Second-order bounds on the quadrupole moment Θ_zz of triplet SbH

SbH has a bond of 1.72 Å, with z pointing from Sb to H. Ĥ is the Coulomb Hamiltonian of 6 electrons (18 more are frozen) in 10 orbitals: 4σ² 5σ² 3π² of Hartree–Fock (ROHF) in def2-TZVP (whose core potential replaces a further 28 electrons, not counted in the labels), and the 6 virtual combinations with the largest summed exchange integrals with them. Its rounded integrals define a finite-basis problem, not the continuum one. Energies are in Eh, with totals counted from E(ROHF) = −239.831 Eh. The spin-averaged Fock levels are 4σ −0.677, 5σ −0.410, 3π −0.145, 6σ 0.572, 2δ 0.783, 4π 0.789 and 7σ 1.085. Percentages are uncertified weights of vectors in excitations i → a of the ROHF determinant (only the largest are listed).

ψ is the lowest of 1746 ³A₂ states (in C₂v), and A is the quadrupole moment Θ_zz, ½Σq(3z² − r²) over all charges q, about the centre of nuclear charge (in ea₀²). Operators are projected on these states. Enclose ⟨A⟩ in ψ with a width quadratic in the error of the trial states φ: configuration interaction truncated by excitation rank. A sharp floor under the second level may be used. Bounds are rounded outwards. Widths are taken from the printed bounds; other table entries, intermediate steps and diagnostics use unrounded values.

As exceptions, shares of the width and ratios quoted in the text come from the printed numbers. The bound s on the sine of φ's angle to ψ is rounded up.

The one-electron matrix of A has the rounded eigenvalues −11.08, −3.62, −2.74, −2.69 (×2), 1.41, 1.65 (×2), 1.99 (×2), and the nuclei and frozen electrons add 10.14. Filling the unrounded ones from either end with 4 up spins and 2 down spins gives A₋ = −24.7 ≤ A ≤ A₊ = 21.5. The second ³A₂ level (88% 5σ → 6σ), rounded down, is β = 0.537. A verified Cholesky factorization of Ĥ − β plus a rank-one term proves that only ψ lies below it (this step needs the whole matrix, and is not timed below). Let E and a be the means in φ, r = (Ĥ − E)φ, σ = ‖r‖ and f = (A − a)φ. By Temple and Eckart, the sine of φ's angle to ψ is at most s = σ/√(σ² + (β − E)²).

For x ⊥ φ, subtracting [Ĥ, |x⟩⟨φ| − |φ⟩⟨x|] from A leaves ⟨A⟩ unchanged since ψ is an eigenstate (the hypervirial theorem). In φ, the mean becomes a′ = a − 2⟨r, x⟩ and the spread ρ = ‖f − Kx‖, where K is Ĥ − E projected off φ. Splitting ψ along and across φ then puts ⟨A⟩ between a′ ∓ 2sρ + s²(A∓ − a′ ∓ 2σ‖x‖), and solving Kx ≈ f removes the term linear in s.

CISDT has E = −0.0509 and σ = 0.03416, so s = 0.03416/√(0.03416² + 0.5879²) ≈ 0.0581. It has a = −0.272, ‖f‖ = 6.330 and ⟨r, f⟩ = −2.05×10⁻⁵. On f, K has mean 1.1115 and root mean square 1.1271, so the best multiple is x = (1.1115/1.1271²) f = 0.875 f, with ρ = 6.330×√(1 − (1.1115/1.1271)²) ≈ 1.05. With x minimizing ρ among m vectors f, Kf, …:
m | ms | ρ | ‖x‖ | a′ | 2sρ | lower | upper
0 | – | 6.33 | 0 | −0.272 | 0.734 | −1.1 | 0.6
1 | 6 | 1.05 | 5.54 | −0.272 | 0.122 | −0.48 | −0.07
2 | 11 | 0.439 | 5.81 | −0.271 | 0.0509 | −0.41 | −0.14
4 | 19 | 0.0966 | 5.90 | −0.272 | 0.0112 | −0.37 | −0.18
8 | 28 | 0.00846 | 5.91 | −0.271 | 0.000982 | −0.36 | −0.19
16 | 43 | 5.22×10⁻⁵ | 5.91 | −0.271 | 6.06×10⁻⁶ | −0.36 | −0.19

At m = 4 the bounds are −0.272 − 0.0112 − 0.00337×(24.43 + 0.40) and −0.272 + 0.0112 + 0.00337×(21.77 + 0.40). The two terms in ρ are then 12% of the width, against 86% at m = 0. The last x is 43% 5σ → 7σ, 41% 4σ → 6σ and 11% 5σ → 6σ, and its largest contributions to a′ − a are 0.00037 (4σ 5σ² → 2δ 4π²), 0.00025 (4σ 5σ² → 6σ² 2δ) and −0.00014 (4σ² 5σ² → 6σ² 7σ²).

Diagonalization gives −0.27090, from which these errors are counted. Each row uses the first m within 15% of its best width, and the last column divides its width by 0.0335, the distance from ROHF's −0.3044 to the uncertified true −0.2709 (A₋ or A₊ marks a bound no better than that):
φ | dimension | σ | s | error of a | of the last a′ | width at m = 0 | m used | lower | upper | relative width
ROHF | 1 | 0.292 | 0.478 | −0.034 | −0.057 | 25 | 2 | −8 | 7 | 450
CIS | 21 | 0.269 | 0.441 | −0.038 | −0.050 | 22 | 2 | −7 | 6 | 390
CISD | 162 | 0.0574 | 0.0973 | 0.0027 | −0.0010 | 3.0 | 4 | −0.54 | −0.03 | 15
CISDT | 654 | 0.0342 | 0.0581 | −0.00082 | −0.00039 | 1.7 | 4 | −0.37 | −0.18 | 5.7
CISDTQ | 1350 | 0.00314 | 0.00534 | 3.4×10⁻⁶ | −4.2×10⁻⁷ | 0.14 | 8 | −0.2717 | −0.2702 | 0.045
CISDTQ5 | 1698 | 0.000917 | 0.00156 | 6.8×10⁻⁷ | 4.7×10⁻⁸ | 0.040 | 16 | −0.27096 | −0.27084 | 0.0036

From CIS to CISDTQ5, s falls 280-fold, the plain width 550-fold and the corrected one 110000-fold. The ROHF value, −0.304429, is first excluded by CISDTQ, and CISDTQ5 proves that correlation in this space raises ⟨A⟩ by 0.03346 to 0.03359 ea₀². ⟨A⟩ is negative, as CISD is the first to prove. Of the uncertified shift, 0.0335, changes of occupation (chiefly 4σ −0.019, 5σ −0.027, 6σ +0.020, 2δ +0.014 and 4π +0.011) supply 0.0630. The other −0.0295 is off-diagonal, A_pq times the density matrix, with its largest terms from 5σ–7σ (2×3.57×(−0.00770) ≈ −0.055), 4σ–6σ (2×2.84×0.00920 ≈ 0.052) and 6σ–7σ (2×2.33×(−0.00355) ≈ −0.017).

Changing Sb–H from 1.72 Å, with new orbitals, CISDTQ5 gives:
Sb–H | ROHF | range | s | m | ρ | a′ | lower | upper
1.50 Å | −0.163 | [−22.9, 19.2] | 0.0011 | 16 | 2.5×10⁻⁵ | −0.125253 | −0.125279 | −0.125231
2.00 Å | −0.788 | [−27.5, 24.8] | 0.0026 | 16 | 0.00015 | −0.73912 | −0.73930 | −0.73895
2.30 Å | −1.754 | [−31.6, 29.2] | 0.0041 | 16 | 0.00054 | −1.6103 | −1.6109 | −1.6098
2.80 Å | −4.367 | [−41, 38] | 0.0073 | 16 | 0.0020 | −3.6592 | −3.6613 | −3.6570

So ⟨A⟩ falls at each step from 1.50 Å to 2.80 Å.